Hydrogen in a spherical cavity with a Robin wall: Temple and Lehmann bounds

In atomic units, H = −½∇² − 1/r acts in the 3D continuum region r < 4, with ∂ψ/∂r = −ψ at r = 4. Enclose E, the second level with ℓ = 1. Levels are counted within that sector.

Bounds, including intermediate ones, are rounded outwards (lower ones down, upper ones up). Gaps and percentages come from the printed numbers.

If E < ρ ≤ E₃, the third level, then (H − E)(H − ρ) ≥ 0. That gives Temple's E ≥ ⟨H⟩ − variance/(ρ − ⟨H⟩) whenever ⟨H⟩ < ρ. A polynomial with two nodes whose local energy Hψ/ψ is proved to exceed 2.25 shows that E₃ does too. Rounding down, take ρ = 2.2.

Put r = 4x and write the radial function as r f(x). On 0 < x < 1,
  Hf = [−x f″ − 4f′ − 8f]/(32x).
The measure is x⁴ dx, and f needs f′(1) = −5f(1). The first three basis functions are
  f₁ = 6 − 5x,  Hf₁ = −(7/8)/x + 5/4
  f₂ = 7x − 6x²,  Hf₂ = −(7/8)/x + 1/8 + (3/2)x
  f₃ = 8x² − 7x³,  Hf₃ = −5/2 + (31/16)x + (7/4)x²
i, j | ⟨fᵢ, fⱼ⟩ | ⟨fᵢ, Hfⱼ⟩ | ⟨Hfᵢ, Hfⱼ⟩
1, 1 | 27/35 | 1/48 | 1/48
1, 2 | 17/28 | 31/840 | 137/3840
2, 2 | 1/2 | 107/1680 | 841/13440
1, 3 | 125/252 | 29/672 | 7/160
2, 3 | 19/45 | 101/1344 | 717/8960
3, 3 | 181/495 | 461/5040 | 221/2016

The 2×2 secular equation 16080ε² − 13864ε − 33 = 0 has roots −0.0023737 and 0.86457 (rounded up), so E ≤ 0.86457. Lehmann's vector, which maximizes the Temple bound, is near
  f = 3f₁ − 4f₂ = 18 − 43x + 24x²,
  Hf = (7/8)/x + 13/4 − 6x,
with ⟨H⟩ = 539/624 ≈ 0.8638 and variance 0.1489. Subtracting 0.1489/1.336 ≈ 0.1115 gives E ≥ 0.752.
The 3×3 secular equation 862208ε³ − 2779776ε² + 1674816ε + 5511 = 0 has roots −0.0032727, 0.80692 and 2.4204 (rounded up), so E ≤ 0.80692. Lehmann's vector is near
  f = 19f₁ − 37f₂ + 15f₃ = 114 − 354x + 342x² − 105x³,
  Hf = (63/4)/x − 147/8 − (423/16)x + (105/4)x²,
with ⟨H⟩ = 56529/70064 ≈ 0.8068 and variance 0.01743. Subtracting 0.01743/1.393 ≈ 0.0125 gives E ≥ 0.7943.

More polynomials close the gap, which is given relative to Δ = E₃ − E ≈ 1.45:
functions | Ritz upper | Temple with Ritz's vector | Lehmann lower | gap/Δ | seconds
2 | 0.87 | 0.75 | 0.75 | 0.083 | 0.002
3 | 0.807 | 0.794 | 0.794 | 0.0090 | 0.003
4 | 0.80351 | 0.80067 | 0.80251 | 6.9e-4 | 0.003
5 | 0.803061 | 0.803024 | 0.803036 | 1.7e-5 | 0.006
7 | 0.803057144 | 0.803057128 | 0.803057132 | 8.3e-9 | 0.01

At ρ = 2.2, raising the lower bound from 0.794 to 0.803057132 closes 70% of the 3-function gap.

Local-energy bounds on the same level as the outer wall moves:
outer wall's r | lower | upper
2.8 | 1.8458 | 1.8459
3.6 | 1.0349 | 1.0350
4 | 0.8030 | 0.8031
5.2 | 0.4071 | 0.4072